Raising a lower bound with T1 and T2 operators, a few at a time: two S–H σ bonds of the sulfonium ion with its S–H4 bond stretched to 2.00 Å

The sulfonium ion (H₃S⁺, SMILES [SH3+]), with its S–H4 bond stretched from 1.36 to 2.00 Å. Bond lengths in Å: S–H3 1.35. We keep 4 electrons in 4 atom-centred combinations of RHF/6-31G orbitals, and freeze the other 14. They are 1 = sp(S→H3), 2 = s(H3), 3 = p(S→H4), 4 = s(H4).

Let a_p and b_p remove an up and a down electron from orbital p, and E_pq = a_p†a_q + b_p†b_q. Then H = Σ h_pq E_pq + ½ Σ (pq|rs) (E_pq E_rs − δ_qr E_ps) is defined by these rounded integrals, with h_pq = h_qp and (pq|rs) = (qp|rs) = (rs|pq). Any others are set to zero. That can drop small repulsion integrals. With that and the rounding, this H is only a model of the active space. Energies are in millihartree.
h11 = −2035, h22 = −1776, h33 = −1946, h44 = −1506, h12 = −359, h13 = −114, h14 = −15, h23 = −43, h24 = −5, h34 = −121
(11|11) = 591, (11|22) = 413, (11|33) = 475, (11|44) = 246, (22|22) = 810, (22|33) = 314, (22|44) = 204, (33|33) = 521, (33|44) = 303, (44|44) = 710
(12|12) = 13, (13|13) = 47, (23|23) = 3, (34|34) = 6
(11|12) = 20, (11|13) = 15, (11|23) = 2, (11|24) = −2, (11|34) = −9, (22|12) = 33, (22|13) = 19, (22|14) = 2, (22|23) = −8, (22|24) = −10, (22|34) = −2, (33|13) = 22, (33|23) = 5, (44|13) = 19, (44|23) = 7, (44|34) = 3
(12|13) = 5, (13|14) = −3, (13|34) = 4

E₀ is the lowest energy of this finite-basis H for 4 electrons with total spin 0. ⟨H⟩ is linear in the moments γ_pq = ⟨E_pq⟩ and Γ(pq|rs) = ⟨E_pq E_rs⟩ − δ_qr γ_ps, the spin-free one- and two-electron reduced density matrices (RDMs). As H is real, we can take the state to be real, with γ_pq = γ_qp and Γ(pq|rs) = Γ(rs|pq) = Γ(qp|sr). Minimizing ⟨H⟩ over all values of the moments that meet a chosen set of necessary conditions is a semidefinite program, and gives a lower bound (the variational 2-RDM method, or bootstrap).

Our operators are the excitations E_pq, the triplet excitations M_pq = √6 b_p†a_q, the singlet pairs S_pq = b_q a_p + b_p a_q, the triplet pairs T_pq = √6 a_q a_p, the hole pairs S† and T†, and c_p = √2 a_p and c†. The square roots only clear fractions. Averaging a state over all directions of its spin leaves γ and Γ unchanged, so we always do so, for trial states too. Then γ and Γ determine the averages of our operators' products, through ⟨a_p†a_q⟩ = γ_pq/2, ⟨a_p†b_r†b_s a_q⟩ = [2Γ(pq|rs) + Γ(ps|rq)]/6 and ⟨a_p†a_r†a_s a_q⟩ = [Γ(pq|rs) − Γ(ps|rq)]/6, and the same with a and b exchanged.

The N-representability conditions that we impose are:
- Sum rules, two for the number of electrons and one for the total spin: Σ γ_pp = 4, Σ_r Γ(pq|rr) = 3γ_pq and Σ_r Γ(pr|rq) = 0.
- The square O†O has ⟨O†O⟩ ≥ 0 for every real combination O of the operators in a chosen basis, so that their moment matrix ⟨A†B⟩ is positive semidefinite. It has a block for each type of operator, and the constant 1 counts as type E. Complete blocks give the P (S, T), Q (S†, T†) and G (E, M) conditions.

For a cubic operator O, the three-body terms cancel in the anticommutator {O†, O} = O†O + OO†, which we take as its square. So ⟨{O†, O}⟩ ≥ 0 is one more condition on the same moments (Erdahl). Cubic operators in the basis get blocks of their own, with entries ⟨{A†, B}⟩. The blocks Ec and Ma hold the products E_pq c_r (spin 1/2) and M_pq a_r (spin 3/2), and if complete they give the T2 condition. Sc and Ta hold S_pq c_r (spin 1/2) and T_pq a_r (spin 3/2), and give T1. Not all are independent, as S_pq c_r + S_qr c_p + S_rp c_q = 0.

This H is small enough to diagonalize, so we do that first. To make a trial state, we take the main kets of the exact lowest state, and optimize and round their amplitudes. This trial state, which we don't normalize, gives an upper bound. In its kets, pq creates the singlet pair a_p†b_q† + a_q†b_p†, and pp creates a_p†b_p†.
ψ = 500|11 34⟩ + 495|12 34⟩ + 453|12 33⟩ + 434|11 33⟩ + 306|22 33⟩ + 300|22 34⟩ + 198|11 44⟩ + 174|12 44⟩ + 100|22 44⟩ − 54|14 33⟩ − 48|24 33⟩ + 29|13 24⟩ − 12|14 22⟩ − 11|11 22⟩ − 11|13 22⟩ − 9|33 44⟩ − 6|11 23⟩ + 5|13 44⟩
Its energy is U ≈ −6046.811, and its correlation energy, counted from the determinant of its most occupied natural orbitals, is 50. The orbitals hold 1.18, 0.81, 1.24 and 0.76 electrons, each rounded separately. By the gap we mean U minus the lower bound, and by a gain or loss a rise or fall of the lower bound. We also use E₀ to judge our progress and decide when to stop.

We start with every linear and quadratic operator in the basis. The bound is then −6047.845.

At each step we look for single operators or small groups that would rule out the current minimizer, and shortlist them, mainly by cheap estimates that use ψ. We try each candidate by solving again, and keep the one that raises the bound most per operator. Those that we show or work through are picked afterwards: the winner, and a sample that favours large gains and violations. Choices are made before rounding, and ties or very near ties are broken arbitrarily. Gains, losses and computed bounds follow from the rounded gaps, so a very small gain or loss shows as zero. Moments, matrix entries, weights and other diagnostics are each rounded from unrounded values, so they can disagree in the last digits, or show as zero when small. Numbers are computed in floating point unless they are called proved. Proved bounds are rounded outwards, and the windows between them come from the printed numbers, as do percentages. By the minimizer we mean the optimal moments, taken near their analytic centre if they aren't unique.

The dual solution is a certificate: it writes ⟨H⟩ as the bound plus nonnegative terms, such as weighted squares. A term's slack is its value in ψ, so the slacks add up to the gap and show where the bound, or ψ, falls short. In a tight certificate, an operator's square can therefore have a large weight only if the operator nearly annihilates ψ. A certificate's split into squares isn't unique, so squares that we quote in different places can come from different splits. If a square averages to −v at the minimizer, forcing it up to zero should raise the bound by about kv²/2, where k is its stiffness. A new operator often gains more than that, since it allows other squares too. One extra solve gives the stiffness of every square: 1/k = gᵀ(∇²Φ)⁻¹g, where g is the gradient of that average with respect to the independent moments, and Φ = −μ Σ log det is the interior-point solver's barrier, summed over the blocks and scalar inequalities, at the central path's point with μ = gap/200.

Step 1. The gap is 1.034. We try 22 candidates, and show 8.
Terms with most slack, taking at most one from each block: the square of E11 + 0.8 E22 + 0.25 E31 − 1.81 + … with weight 204 has 0.36; the square of M11 − 0.99 M12 − 0.68 M33 + 0.36 M21 + … with weight 22 has 0.19.
(a) The minimizer has Γ(34|43) = 0.6607 (0.6573 in ψ; coefficient 6 in ⟨H⟩, counting every term with this moment) and Γ(13|31) = −0.769 (−0.759 in ψ; coefficient 47 in ⟨H⟩). For A = M33a4, B = M11a2 and C = M11a4,
⟨{A†, A}⟩ = 3γ33 − 3Γ(33|33) − Γ(33|44) − 2Γ(34|43) = 0.0005
⟨{A†, B}⟩ = 0, ⟨{B†, B}⟩ = 3γ11 − 3Γ(11|11) − Γ(11|22) − 2Γ(12|21) = 0.008
⟨{A†, C}⟩ = −Γ(11|33) − 2Γ(13|31) = 0.088, ⟨{B†, C}⟩ = −Γ(11|24) − 2Γ(12|41) = 0.087, ⟨{C†, C}⟩ = 3γ11 − 3Γ(11|11) − Γ(11|44) − 2Γ(14|41) = 1.65
So O = A + 0.5B − 0.1C has ⟨{O†, O}⟩ = −0.0073, against 0.0024 in ψ.
Adding M11a2, M11a4 and M33a4 would give the enlarged matrix the lowest eigenvalue −0.0064, whose eigenvector's square has stiffness 24000, which suggests a gain of 0.49. They gain 0.546, though none of them helps alone.
(b) The minimizer has Γ(13|24) = 0.022 (0.008 in ψ; coefficient 0 in ⟨H⟩). For A = S44c3 and B = S24c1,
⟨{A†, A}⟩ = 8 − 4γ33 − 8γ44 + 4Γ(33|44) + 4Γ(44|44) = 0.0004
⟨{A†, B}⟩ = 2Γ(13|24) = 0.044, ⟨{B†, B}⟩ = 4 − 2γ11 − 2γ22 − 2γ44 + Γ(11|22) + Γ(11|44) + 2Γ(22|44) + 2Γ(24|42) = 0.50
So O = A − 0.1B has ⟨{O†, O}⟩ = −0.0034, against 0.0033 in ψ.
Adding S24c1 and S44c3 would give eigenvalue −0.0034 and stiffness 13000, so we expect 0.075. They gain 0.075, though neither helps alone.
(c) The minimizer has Γ(13|31) = −0.769 (−0.759 in ψ; coefficient 47 in ⟨H⟩). For A = S13c2, B = S23c1 and C = S11c4,
⟨{A†, A}⟩ = 4 − 2γ11 − 2γ22 − 2γ33 + Γ(11|22) + 2Γ(11|33) + 2Γ(13|31) + Γ(22|33) = 0.492
⟨{A†, B}⟩ = −2 + γ11 + γ22 + γ33 − Γ(11|33) + Γ(12|21) − Γ(13|31) − Γ(22|33) − Γ(23|32) = 0.580, ⟨{B†, B}⟩ = 4 − 2γ11 − 2γ22 − 2γ33 + Γ(11|22) + Γ(11|33) + 2Γ(22|33) + 2Γ(23|32) = 0.669
⟨{A†, C}⟩ = 2Γ(13|42) = −0.828, ⟨{B†, C}⟩ = −2Γ(12|43) − 2Γ(13|42) = −0.91, ⟨{C†, C}⟩ = 8 − 8γ11 − 4γ44 + 4Γ(11|11) + 4Γ(11|44) = 1.57
So O = A − 0.7B + 0.1C has ⟨{O†, O}⟩ = −0.015, against 0.0029 in ψ.
Adding S11c4, S13c2 and S23c1 would give eigenvalue −0.010 and stiffness 7700, so we expect 0.39. They gain 0.494, though none of them helps alone.
Gains from other candidates: M11a4 and M22a4 → 0.244; M11a4 and M33a4 → 0.244; S12c3 and S13c2 → 0.244; S13c2 and S23c1 → 0.244; S22c3, S24c1 and S44c3 → 0.108.
We keep M11a2, M11a4 and M33a4.

Step 2. The gap is 0.488. We try 27 candidates, and show 11.
Terms with most slack: the square of E22 + 0.8 E11 + 0.29 E33 − 2.11 + … with weight 326 has 0.11; the square of M33a4 + 0.48 M11a2 − 0.07 M11a4 with weight 112 has 0.06.
(a) The minimizer has Γ(13|31) = −0.766 (−0.759 in ψ; coefficient 47 in ⟨H⟩) and Γ(12|24) = −0.027 (−0.019 in ψ; coefficient 0 in ⟨H⟩). For A = M33a4, B = M11a2, C = M21a2 and D = M11a4,
⟨{A†, A}⟩ = 3γ33 − 3Γ(33|33) − Γ(33|44) − 2Γ(34|43) = 0.00598
⟨{A†, B}⟩ = 0, ⟨{B†, B}⟩ = 3γ11 − 3Γ(11|11) − Γ(11|22) − 2Γ(12|21) = 0.0115
⟨{A†, C}⟩ = 0, ⟨{B†, C}⟩ = 3γ12 − 3Γ(11|12) − 3Γ(12|22) = 0.0051, ⟨{C†, C}⟩ = 3γ22 − Γ(11|22) − 2Γ(12|21) − 3Γ(22|22) = 0.0105
⟨{A†, D}⟩ = −Γ(11|33) − 2Γ(13|31) = 0.0825, ⟨{B†, D}⟩ = −Γ(11|24) − 2Γ(12|41) = 0.076, ⟨{C†, D}⟩ = −2Γ(12|24) − Γ(14|22) = 0.071, ⟨{D†, D}⟩ = 3γ11 − 3Γ(11|11) − Γ(11|44) − 2Γ(14|41) = 1.65
So O = A + 0.4B + 0.4C − 0.08D has ⟨{O†, O}⟩ = −0.00092, against 0.00087 in ψ.
Adding M21a2 would give eigenvalue −0.00081 and stiffness 140000, so we expect 0.046. It gains 0.070.
(b) For A = S44c3 and B = S12c4,
⟨{A†, A}⟩ = 8 − 4γ33 − 8γ44 + 4Γ(33|44) + 4Γ(44|44) = 0.00245
⟨{A†, B}⟩ = −2Γ(13|24) − 2Γ(14|23) = −0.0769, ⟨{B†, B}⟩ = 4 − 2γ11 − 2γ22 − 2γ44 + 2Γ(11|22) + Γ(11|44) + 2Γ(12|21) + Γ(22|44) = 2.31
So O = A + 0.033B has ⟨{O†, O}⟩ = −0.00011, against 0.0016 in ψ.
Adding S12c4 and S44c3 would give eigenvalue −0.00011 and stiffness 22000, so we expect less than 0.001. They gain 0.000.
Gains from other candidates: M12a3 → 0.049; M31a2 → 0.007; M31a3 → 0.010; M32a3 → 0.063; M32a4 → 0.030; M41a4 → 0.008; M41a4 and M43a4 → 0.049; M42a4 → 0.063; M43a4 → 0.008.
We keep M21a2, which takes two electrons from sp(S→H3) and s(H3) and puts one into s(H3).

Step 3. The gap is 0.418. We try 24 candidates, and show 7.
(a) The minimizer has Γ(22|24) = −0.0084 (−0.0064 in ψ; coefficient −20 in ⟨H⟩) and Γ(14|41) = −0.4141 (−0.4174 in ψ; coefficient 0 in ⟨H⟩). For A = M41a2, B = M21a2, C = M33a4 and D = M11a4,
⟨{A†, A}⟩ = 3γ44 + Γ(11|22) − 2Γ(11|44) − Γ(12|21) − Γ(14|41) − 2Γ(22|44) − Γ(24|42) = 0.00144
⟨{A†, B}⟩ = 3γ24 − 2Γ(11|24) − Γ(12|41) − 3Γ(22|24) = 0.00361, ⟨{B†, B}⟩ = 3γ22 − Γ(11|22) − 2Γ(12|21) − 3Γ(22|22) = 0.0105
⟨{A†, C}⟩ = 0, ⟨{B†, C}⟩ = 0, ⟨{C†, C}⟩ = 3γ33 − 3Γ(33|33) − Γ(33|44) − 2Γ(34|43) = 0.0056
⟨{A†, D}⟩ = −3Γ(14|24) = 0.0071, ⟨{B†, D}⟩ = −2Γ(12|24) − Γ(14|22) = 0.0615, ⟨{C†, D}⟩ = −Γ(11|33) − 2Γ(13|31) = 0.0760, ⟨{D†, D}⟩ = 3γ11 − 3Γ(11|11) − Γ(11|44) − 2Γ(14|41) = 1.65
So O = A − 0.6B − 0.5C + 0.04D has ⟨{O†, O}⟩ = −0.00050, against 0.00053 in ψ.
Adding M41a2 would give eigenvalue −0.00092 and stiffness 33000, so we expect 0.014. It gains 0.033.
(b) The minimizer has Γ(13|24) = 0.018 (0.008 in ψ; coefficient 0 in ⟨H⟩). For A = S44c3 and B = S24c1,
⟨{A†, A}⟩ = 8 − 4γ33 − 8γ44 + 4Γ(33|44) + 4Γ(44|44) = 0.00192
⟨{A†, B}⟩ = 2Γ(13|24) = 0.0361, ⟨{B†, B}⟩ = 4 − 2γ11 − 2γ22 − 2γ44 + Γ(11|22) + Γ(11|44) + 2Γ(22|44) + 2Γ(24|42) = 0.51
So O = A − 0.07B has ⟨{O†, O}⟩ = −0.00064, against 0.0016 in ψ.
Adding S24c1 and S44c3 would give eigenvalue −0.00063 and stiffness 18000, so we expect 0.004. They gain 0.004, though neither helps alone.
Gains from other candidates: M12a3 → 0.014; M13a4 → 0.028; M21a3 and M41a2 → 0.046; M23a4 → 0.003; M42a4 → 0.014.
We keep M41a2, which takes two electrons from sp(S→H3) and s(H3) and puts one into s(H4). The new certificate has M41a2 in the square of M33a4 + 0.37 M11a2 + 0.28 M21a2 − 0.23 M41a2 + …, with weight 121.

Step 4. The gap is 0.385. We try 25 candidates, and show 8.
Slack in each block or other part of the certificate, leaving out any that rounds to zero: E 0.200, M 0.030, S 0.049, S† 0.058, T 0.005, T† 0.005, Ma 0.038.
add | lowest eigenvector of the enlarged matrix | eigenvalue −v | eigenvector's square in ψ | k | kv²/2 | gain
M12a3, M21a3, M22a3, M31a2, M42a4 | 0.5 M31a2 − 0.5 M12a3 + 0.4 M41a2 − 0.4 M21a3 + … | −0.0047 | 0.0014 | 5900 | 0.065 | 0.100
M12a3, M21a3, M31a2, M41a3, M41a4 | 0.8 M31a2 − 0.3 M33a4 + 0.3 M11a2 + 0.3 M41a2 + … | −0.0047 | 0.0013 | 5400 | 0.060 | 0.124
M13a4 | 0.9 M33a4 − 0.5 M13a4 + 0.2 M21a2 − 0.07 M41a2 + … | −0.00093 | 0.00076 | 22000 | 0.010 | 0.024
M21a3 | 0.9 M41a2 + 0.3 M33a4 − 0.1 M21a2 − 0.05 M21a3 + … | −0.00074 | 0.00061 | 43000 | 0.012 | 0.013
M23a4 | 0.9 M33a4 + 0.3 M21a2 − 0.3 M41a2 + 0.2 M23a4 + … | −0.00017 | 0.00028 | 100000 | 0.001 | 0.005
M32a3 | 0.9 M33a4 + 0.5 M11a2 + 0.1 M21a2 + 0.016 M32a3 + … | −0.00028 | 0.00024 | 230000 | 0.009 | 0.017
M41a3 | 0.9 M33a4 + 0.4 M11a2 + 0.2 M21a2 − 0.019 M41a3 + … | −0.00033 | 0.00020 | 180000 | 0.010 | 0.021
S11c4, S14c3, S22c4, S24c1, S44c3 | 0.9 S44c3 − 0.3 S22c4 + 0.3 S11c4 + 0.2 S24c1 + … | −0.0022 | 0.0015 | 9200 | 0.022 | 0.026
We keep M12a3, M21a3, M31a2, M41a3 and M41a4.

Step 5. The gap is 0.261. We try 20 candidates, and show 8.
Slack by part: E 0.149, M 0.012, S 0.019, S† 0.034, T 0.006, T† 0.006, Ma 0.035.
Terms with most slack: the square of E33 + 0.52 E11 − 0.44 E34 − 1.38 + … with weight 205 has 0.08; the square of S33† + 0.59 S11† + 0.42 S34† + 0.27 S12† + … with weight 35 has 0.022; the square of M33a4 − 0.56 M41a2 + 0.25 M21a2 + 0.23 M11a2 + … with weight 88 has 0.019.
add | eigenvector | −v | in ψ | k | kv²/2 | gain
M12a4 | 0.9 M41a2 + 0.3 M11a2 − 0.2 M12a3 − 0.04 M12a4 + … | −0.00052 | 0.00071 | 91000 | 0.012 | 0.013
M13a4 | 0.9 M41a2 − 0.3 M13a4 + 0.2 M33a4 − 0.2 M31a2 + … | −0.00026 | 0.00043 | 170000 | 0.006 | 0.008
M22a3 | 0.5 M41a2 − 0.5 M12a3 − 0.5 M21a3 + 0.2 M22a3 + … | −0.0013 | 0.00081 | 15000 | 0.013 | 0.011
M31a4 | 0.6 M31a2 + 0.4 M41a2 − 0.4 M31a4 − 0.3 M41a3 + … | −0.0015 | 0.00050 | 9400 | 0.011 | 0.015
M32a4 | 0.6 M33a4 − 0.5 M11a2 − 0.4 M21a2 + 0.2 M32a4 + … | −0.0015 | 0.00006 | 33000 | 0.037 | 0.049
M32a4, M42a3, M42a4 | 0.6 M42a3 + 0.5 M33a4 + 0.5 M32a4 − 0.3 M42a4 + … | −0.0024 | 0.00054 | 4600 | 0.013 | 0.117
M42a3 | 0.6 M41a2 + 0.6 M21a2 + 0.3 M42a3 − 0.2 M33a4 + … | −0.0014 | 0.00034 | 16000 | 0.016 | 0.022
M43a4 | 0.6 M43a4 + 0.6 M41a2 + 0.4 M11a2 + 0.2 M21a2 + … | −0.00075 | 0.00018 | 110000 | 0.031 | 0.034
We keep M32a4, which takes two electrons from s(H3) and s(H4) and puts one into p(S→H4).

Step 6. The gap is 0.212. We try 19 candidates, and show 8.
add | eigenvector | −v | in ψ | k | kv²/2 | gain
M12a4 | 0.8 M41a2 + 0.5 M11a2 + 0.3 M33a4 − 0.04 M12a4 + … | −0.00045 | 0.00034 | 120000 | 0.012 | 0.012
M12a4, M42a3, M42a4 | 0.6 M42a3 + 0.4 M41a2 + 0.4 M32a4 − 0.3 M31a2 + … | −0.0032 | 0.00008 | 8600 | 0.044 | 0.114
M21a4 | 0.8 M41a2 + 0.4 M11a2 − 0.3 M31a2 + 0.04 M21a4 + … | −0.00048 | 0.00038 | 96000 | 0.011 | 0.014
M31a4 | 0.5 M33a4 + 0.4 M31a4 − 0.4 M41a2 + 0.4 M41a3 + … | −0.0020 | 0.00045 | 14000 | 0.028 | 0.035
M32a3 | 0.7 M41a2 − 0.4 M33a4 − 0.4 M11a2 − 0.1 M32a3 + … | −0.0010 | 0.00014 | 40000 | 0.020 | 0.034
M42a3 | 0.7 M41a2 − 0.4 M11a2 + 0.3 M42a3 + 0.3 M21a2 + … | −0.0015 | 0.00030 | 17000 | 0.019 | 0.030
M42a3, M42a4 | 0.7 M42a3 + 0.4 M41a2 + 0.4 M32a4 − 0.3 M31a2 + … | −0.0024 | 0.00062 | 9200 | 0.026 | 0.068
M42a4 | 0.7 M41a2 − 0.4 M33a4 − 0.4 M11a2 + 0.1 M42a4 + … | −0.00089 | 0.00015 | 52000 | 0.021 | 0.034
We keep M12a4, M42a3 and M42a4. The new certificate has M42a4 in the square of M42a3 + 0.72 M32a4 − 0.54 M42a4 + 0.43 M11a2 + …, with weight 33, and its cross terms with M42a4 supply −75 of the coefficient −242 of γ34 in ⟨H⟩.

Step 7. The gap is 0.098. We try 8 candidates, and show 7.
Slack by part: E 0.050, M 0.010, S 0.008, S† 0.014, Ma 0.016.
Terms with most slack: the square of E11 − 0.91 E12 − 0.8 E22 − 0.64 + … with weight 129 has 0.035; the square of S33† + 0.74 S34† − 0.66 S12† − 0.41 S22† + … with weight 39 has 0.010; the square of M11 − 0.82 M12 + 0.64 M33 + 0.48 M21 + … with weight 13 has 0.009.
add | eigenvector | −v | in ψ | k | kv²/2 | gain
M11a3 | 0.5 M42a3 + 0.4 M21a3 + 0.4 M12a3 + 0.2 M11a3 + … | −0.00080 | 0.000084 | 15000 | 0.005 | 0.022
M13a4 | 0.8 M13a4 + 0.4 M42a3 + 0.3 M32a4 − 0.2 M42a4 + … | −0.00036 | 0.000053 | 43000 | 0.003 | 0.007
M21a4 | 0.5 M21a4 + 0.5 M12a4 − 0.3 M42a3 + 0.3 M11a2 + … | −0.00061 | 0.000079 | 13000 | 0.002 | 0.013
M22a3 | 0.5 M21a3 + 0.5 M12a3 + 0.4 M31a2 − 0.3 M22a3 + … | −0.00061 | 0.000071 | 12000 | 0.002 | 0.011
M23a4 | 0.8 M23a4 + 0.4 M21a2 + 0.3 M11a2 + 0.2 M33a4 + … | −0.00036 | 0.000011 | 60000 | 0.004 | 0.009
M31a4 | 0.6 M31a2 + 0.5 M31a4 + 0.4 M41a3 − 0.3 M41a4 + … | −0.0011 | 0.00007 | 35000 | 0.021 | 0.019
M43a4 | 0.7 M43a4 + 0.5 M42a3 + 0.4 M32a4 − 0.3 M42a4 + … | −0.0011 | 0.00006 | 32000 | 0.019 | 0.019
We keep M11a3, which takes two electrons from sp(S→H3) and p(S→H4) and puts one into sp(S→H3).

With 15 operators added, the bound is −6046.887 and the gap is 0.076. We stop here, because little is left to gain in this way.

To judge what completing one block would gain, we can add up kv²/2 over the negative eigenvectors that it would have at the last minimizer:
block | lowest eigenvalue | Σ kv²/2 | gain
Ec | −0.0012 | 0.084 | 0.058
Ma | −0.0012 | 0.022 | 0.036
Sc | −0.0014 | 0.021 | 0.036
Ta | 0 | 0 | 0.000
Completing every cubic block would leave a gap of 0.018.

To see which of the first 6 choices still matter, we take each out of the final basis in turn:
operators | gain when added | loss if removed now
M11a2, M11a4, M33a4 | 0.546 | 0.133
M21a2 | 0.070 | 0.017
M41a2 | 0.033 | 0.049
M12a3, M21a3, M31a2, M41a3, M41a4 | 0.124 | 0.245
M32a4 | 0.049 | 0.067
M12a4, M42a3, M42a4 | 0.114 | 0.126

The sum-of-squares certificate for the conditions that we chose, rounded to rational numbers and verified in exact arithmetic, proves E₀ ≥ −6046.888. These are some of its main squares:
weight | operator | slack
84 | E11 − 0.97 E12 − 0.92 E22 + 0.6 E21 + … | 0.033
79 | S12† + 0.77 S11† + 0.49 S22† + 0.3 S13† + … | 0.004
59 | M31a2 + 0.18 M21a2 + 0.12 M32a4 + 0.1 M42a3 + … | 0.001
39 | M11a2 − 0.32 M21a2 − 0.24 M42a4 + 0.2 M42a3 + … | 0.0002
34 | M42a3 + 0.73 M32a4 − 0.48 M42a4 − 0.26 M41a4 + … | 0.006
21 | M12a3 + 0.86 M21a3 − 0.57 M21a2 + 0.33 M11a3 + … | 0.001
To see why M31a2 and M32a4 go together, note that (M31a2)†|14 33⟩ = (M32a4)†|11 33⟩. These kets have amplitudes −54 and 434 in ψ, so they cancel in the adjoint of M31a2 + 0.12 M32a4. Its square averages to 0.0034 in ψ, against 0.014 for M31a2 alone.
Note that (M42a3)†|11 44⟩ = −(M32a4)†|11 33⟩. These kets have amplitudes 198 and 434 in ψ, so they cancel in the adjoint of M42a3 + 0.46 M32a4. Its square averages to 0.52 in ψ, against 0.91 for M42a3 alone.
Note that M12a3|22 34⟩ = −M21a3|11 34⟩. These kets have amplitudes 300 and 500 in ψ, so they cancel in M12a3 + 0.6 M21a3. Its square averages to 0.31 in ψ, against 1.2 for M12a3 alone.

With the trial state, we have proved −6046.888 ≤ E₀ ≤ −6046.811, a window of 0.077, or 0.15% of ψ's correlation energy. Our earlier diagonalization gave E₀ ≈ −6046.829, so the lower bound is off by 0.059 and the upper by 0.018.